Sum-rule bounds on the π polarizability of 3-chloropyrrole

3-Chloropyrrole, C₄H₄ClN, is the planar ring NH–CH–C(Cl)–CH–CH, numbered 1 to 5 in that order, with Cl6 on C3. The ring atoms lie on a circle in the yz plane, with z pointing from its centre to N1 and numbers increasing from +z towards +y, and outside bonds are radial. It has N1–C2 = 1.37, C2–C3 = 1.39, C3–C4 = 1.42, C4–C5 = 1.39, C5–N1 = 1.37, C3–Cl6 = 1.73, N–H = 1.01 and C–H = 1.09 Å. Ĥ is the Coulomb Hamiltonian of 8 π electrons (44 more are frozen) in 6 orbitals: π₁² π₂² π₃² π₄² of Hartree–Fock (RHF) in cc-pVDZ, and the 2 virtual π combinations closest to the STO-3G space. Its rounded integrals define a finite-basis problem, not the continuum one. Energies are in Eh, with totals counted from E(RHF) = −667.744 Eh. The Fock levels are π₁ −0.586 (42% on N1), π₂ −0.483 (75% on Cl6), π₃ −0.347 (39% on C4), π₄ −0.302 (37% on C2), π₅ 0.273 (33% on C2) and π₆ 0.347 (38% on C4). Percentages are uncertified weights of orbitals on atoms and, below, of vectors in excitations i → a of the RHF determinant (only the largest are listed).

ψ is the lowest of 105 ¹A′ states (in Cs). An excited state n, at ω above it, has strength s = |⟨n|Z|ψ⟩|², where Z sums the electrons' coordinates. Bound α_zz = 2Σs/ω, and likewise α_yy, in atomic units, from the sums m_k = Σsωᵏ, which are expectation values in ψ, and a sharp floor under ω. Bounds are rounded outwards. Widths are taken from the printed bounds; other table entries, intermediate steps and diagnostics use unrounded values.

Z takes ψ into 104 excited ¹A′ states, as 46% π₃ → π₅ and 42% π₄ → π₆. The lowest (43% π₃ → π₅) has ω ≥ Δ = 0.311. Both ψ and Δ come from an untimed diagonalization, and are then verified. The sums are m₀ = 4.00347, m₁ = 1.84507, m₂ = 0.873606 and m₃ = 0.430929. Putting every ω at Δ gives Unsöld's α_zz ≤ 2m₀/Δ = 8.0069/0.311 ≈ 25.8. The mean is a₁ = m₁/m₀ = 0.46087, so by convexity α_zz ≥ 8.0069/0.46087 ≈ 17.37. With the variance b₁² = m₂/m₀ − a₁² ≈ 0.00581, the worst case is a 2×2 matrix with elements a₁, b₁ and a* that has one level at Δ. That needs a* = 0.311 + 0.00581/(0.46087 − 0.311) ≈ 0.3498, so α_zz ≤ 8.0069/(0.46087 − 0.00581/0.3498) ≈ 18.03. From m₃ the true element is a₂ ≈ 0.7557, and 8.0069/(0.46087 − 0.00581/0.7557) ≈ 17.668 is a lower bound again. In general the sums through m_2k fix k Lanczos steps, and α_zz = 2m₀/(a₁ − b₁²/(a₂ − b₂²/…)). As the derivatives of 1/ω alternate in sign, this is too low when cut off after a_k (Gauss), and too high when closed by the a* that puts a pole at Δ (Radau):
k | a_k | b_k | a* | α_zz ≥ | ≤ | width/middle
1 | 0.4609 | 0.07624 | 0.3498 | 17.37 | 18.03 | 3.7%
2 | 0.7557 | 0.2452 | 0.4591 | 17.668 | 17.732 | 0.36%
3 | 1.016 | 0.4338 | 0.6487 | 17.693 | 17.706 | 0.073%
4 | 1.148 | 0.4596 | 0.7342 | 17.6993 | 17.7018 | 0.014%

The 4 steps take 0.4 ms. At k = 2, Gauss puts the rounded strengths 3.780 at 0.442 and 0.224 at 0.774, and Radau 0.259 at 0.311, 3.656 at 0.461 and 0.089 at 0.904. The uncertified spectrum's main lines are 0.0596 at 0.312 (43% π₃ → π₅), 3.28 at 0.438 (36% π₃ → π₅) and 0.255 at 0.521 (30% π₂ → π₅). Radau's pole at Δ gives 9.4% of its bound, but the real level only 2.2% of α_zz. The upper side has 48% of the unrounded slack. The oscillator strengths sum to 2m₁ = 3.69, against 8 active electrons.

Y takes ψ into 104 excited ¹A′ states, as 49% π₄ → π₅, 33% π₃ → π₆ and 4.5% π₃ → π₅. The lowest (43% π₃ → π₅) has ω ≥ Δ = 0.311. Here m₀ = 3.069, so α_yy ≤ 6.137/0.311 ≈ 19.8, and then:
k | a_k | b_k | a* | α_yy ≥ | ≤ | width/middle
1 | 0.4567 | 0.07903 | 0.3539 | 13.43 | 13.98 | 4.0%
2 | 0.8168 | 0.3350 | 0.5534 | 13.667 | 13.745 | 0.57%
3 | 0.9817 | 0.4031 | 0.6903 | 13.705 | 13.721 | 0.12%

By each table's last row, the difference α_zz − α_yy lies in [3.9783, 3.9968], and its sign is settled at k = 1. At a frequency ν < 0.311, 2/ω becomes 1/(ω − ν) + 1/(ω + ν). At k = 4, the ν² coefficient of α_zz lies in [89.75, 90.05], and α_zz(ν) in:
ν | k = 1 | k = 2 | k = 4
0.093 | [18.11, 19.01] | [18.46, 18.58] | [18.5126, 18.5184]
0.19 | [20.9, 23.4] | [21.57, 21.99] | [21.700, 21.744]
0.28 | [27.5, 46.6] | [29.1, 34.2] | [29.7, 30.9]